The order of the low levels of Be₂⁶⁺ at R = 0.4 bohr

Two electrons move in the continuum around fixed nuclei: Be(1) and Be(2) are a distance R apart, where R = 0.4. In atomic units Ĥ = h₁ + h₂ + 1/r₁₂, with h = −∇²/2 − 4/r_Be(1) − 4/r_Be(2). Energies omit the nuclear repulsion, 16/0.4 = 40. The point group is D∞h, of whose rotations about the z axis only multiples of 45° are used to sort the states. Levels are numbered 1¹Σg⁺, 2¹Σg⁺, … in each sector. How much of their order can be proved?

Bounds are rounded outwards (lower ones down, upper ones up). Gaps come from the printed numbers.

The states of h below −1.61 are counted by the eigenvalues above 1 of its Birman–Schwinger kernel. Expanding that in 1300 Sturmians, with a bound on the rest, shows that eigenvalue number 31 is at most 0.927, so there are only 30: 6×σg + 4×σu + 4×πu + 2×πg + 2×δg + δu + φu. Gaussian orbitals |i⟩ approximate those, and 2×πu + σu + δg + πg + 2×σg more allow for correlation. Bounds on their residuals prove h ≥ Σ eᵢ|i⟩⟨i| − 1.61(1 − P), where P projects on all 41. These are the main ones used below, with their radius about the centre of charge and their e:

orbital | √⟨r²⟩ | e
1σg | 0.349 | −19.456
1σu | 0.555 | −10.139
1πu | 0.772 | −7.154
2σg | 1.05 | −6.122
2σu | 1.5 | −4.031
3σg | 1.3 | −3.687
1πg | 1.4 | −3.606
1δg | 1.5 | −3.453
2πu | 1.8 | −3.304
4σg | 2.2 | −2.963

Without repulsion a configuration has its bare energy, the sum of its e. A state with an electron outside P is only known to lie above −19.456 − 1.61 = −21.066, a ceiling on every bound from these orbitals. Bazley's projection restores part of the repulsion: by Cauchy–Schwarz, 1/r₁₂ is at least the operator that is (Q r₁₂ Q)⁻¹ on a set Q of configurations and 0 elsewhere, so that replacement lowers every level. Here Q holds all 1681 products, and the true Ĥ in the same space gives upper bounds (20 s). Each gap is relative to the level's distance below the one-electron ion at −19.455.

level | leading configuration (uncertified) | its bare energy | lower | upper | gap
1¹Σg⁺ | (1σg)² over 99% | −19.456 − 19.456 = −38.912 | −36.251 | −36.064 | 1.1%
1³Σu⁺ | 1σg 1σu over 99% | −19.456 − 10.139 = −29.595 | −27.944 | −27.909 | 0.41%
1¹Σu⁺ | 1σg 1σu 98% | −19.456 − 10.139 = −29.595 | −27.231 | −27.019 | 2.8%
1³Πu | 1σg 1πu 99% | −19.456 − 7.154 = −26.610 | −25.226 | −25.206 | 0.35%
1¹Πu | 1σg 1πu 97% | −19.456 − 7.154 = −26.610 | −25.011 | −24.949 | 1.1%
1³Σg⁺ | 1σg 2σg 99% | −19.456 − 6.122 = −25.578 | −24.508 | −24.493 | 0.30%
2¹Σg⁺ | 1σg 2σg 97% | −19.456 − 6.122 = −25.578 | −24.360 | −24.297 | 1.3%
2³Σu⁺ | 1σg 2σu 97% | −19.456 − 4.031 = −23.487 | −22.682 | −22.654 | 0.88%
2¹Σu⁺ | 1σg 2σu 94% | −19.456 − 4.031 = −23.487 | −22.599 | −22.522 | 2.5%
2³Σg⁺ | 1σg 3σg 97% | −19.456 − 3.687 = −23.143 | −22.298 | −22.260 | 1.4%
3¹Σg⁺ | 1σg 3σg 96% | −19.456 − 3.687 = −23.143 | −22.290 | −22.248 | 1.5%
1³Πg | 1σg 1πg 97% | −19.456 − 3.606 = −23.062 | −22.242 | −22.211 | 1.1%
1¹Πg | 1σg 1πg 96% | −19.456 − 3.606 = −23.062 | −22.236 | −22.201 | 1.3%
1³Δg | 1σg 1δg 97% | −19.456 − 3.453 = −22.909 | −22.133 | −22.109 | 0.90%
1¹Δg | 1σg 1δg 97% | −19.456 − 3.453 = −22.909 | −22.129 | −22.103 | 0.98%
2³Πu | 1σg 2πu 96% | −19.456 − 3.304 = −22.760 | −22.069 | −22.055 | 0.54%
2¹Πu | 1σg 2πu 93% | −19.456 − 3.304 = −22.760 | −22.018 | −21.988 | 1.2%
3³Σg⁺ | 1σg 4σg 96% | −19.456 − 2.963 = −22.419 | −21.842 | −21.823 | 0.80%
4¹Σg⁺ | 1σg 4σg 93% | −19.456 − 2.963 = −22.419 | −21.801 | −21.762 | 1.7%

The same calculation puts every other level at −21.185 or above, so exactly 6·1 + 4·2 + 5·3 + 4·6 = 53 states lie lower, counting each level's spin and spatial degeneracy. The proved order is 1¹Σg⁺ < 1³Σu⁺ < 1¹Σu⁺ < 1³Πu < 1¹Πu < 1³Σg⁺ < 2¹Σg⁺ < 2³Σu⁺ < 2¹Σu⁺ < {2³Σg⁺, 3¹Σg⁺} < {1³Πg, 1¹Πg} < {1³Δg, 1¹Δg} < 2³Πu < 2¹Πu < 3³Σg⁺ < 4¹Σg⁺, with overlapping enclosures in braces.

Separate Temple–Lehmann bounds with correlated Gaussians narrow 1¹Σg⁺ to [−36.0716528, −36.0716459], 1³Σu⁺ to [−27.9119966, −27.9119488], 1¹Σu⁺ to [−27.0381327, −27.0381049] and 2¹Σg⁺ to [−24.306839, −24.306768].

Where one configuration makes up at least half of both a triplet and a singlet of the same symmetry, the best of these enclosures test Hund's rule. The means are those of the pure configuration in each spin:

configuration | levels | ⟨r₁₂⟩ | ⟨1/r₁₂⟩ | singlet − triplet | lower level
1σg 1σu | 1³Σu⁺, 1¹Σu⁺ | 0.682, 0.507 | 1.72, 2.74 | [0.8738161, 0.8738917] | triplet
1σg 1πu | 1³Πu, 1¹Πu | 0.818, 0.740 | 1.45, 1.78 | [0.195, 0.277] | triplet
1σg 2σg | 1³Σg⁺, 2¹Σg⁺ | 1.04, 1.02 | 1.11, 1.35 | [0.186161, 0.201232] | triplet
1σg 2σu | 2³Σu⁺, 2¹Σu⁺ | 1.43, 1.42 | 0.858, 0.992 | [0.055, 0.160] | triplet
1σg 3σg | 2³Σg⁺, 3¹Σg⁺ | 1.29, 1.29 | 0.927, 0.956 | [−0.030, 0.050] | undecided
1σg 1πg | 1³Πg, 1¹Πg | 1.33, 1.33 | 0.893, 0.914 | [−0.025, 0.041] | undecided
1σg 1δg | 1³Δg, 1¹Δg | 1.40, 1.40 | 0.839, 0.850 | [−0.020, 0.030] | undecided
1σg 2πu | 2³Πu, 2¹Πu | 1.73, 1.72 | 0.731, 0.810 | [0.037, 0.081] | triplet
1σg 4σg | 3³Σg⁺, 4¹Σg⁺ | 2.06, 2.05 | 0.609, 0.675 | [0.022, 0.080] | triplet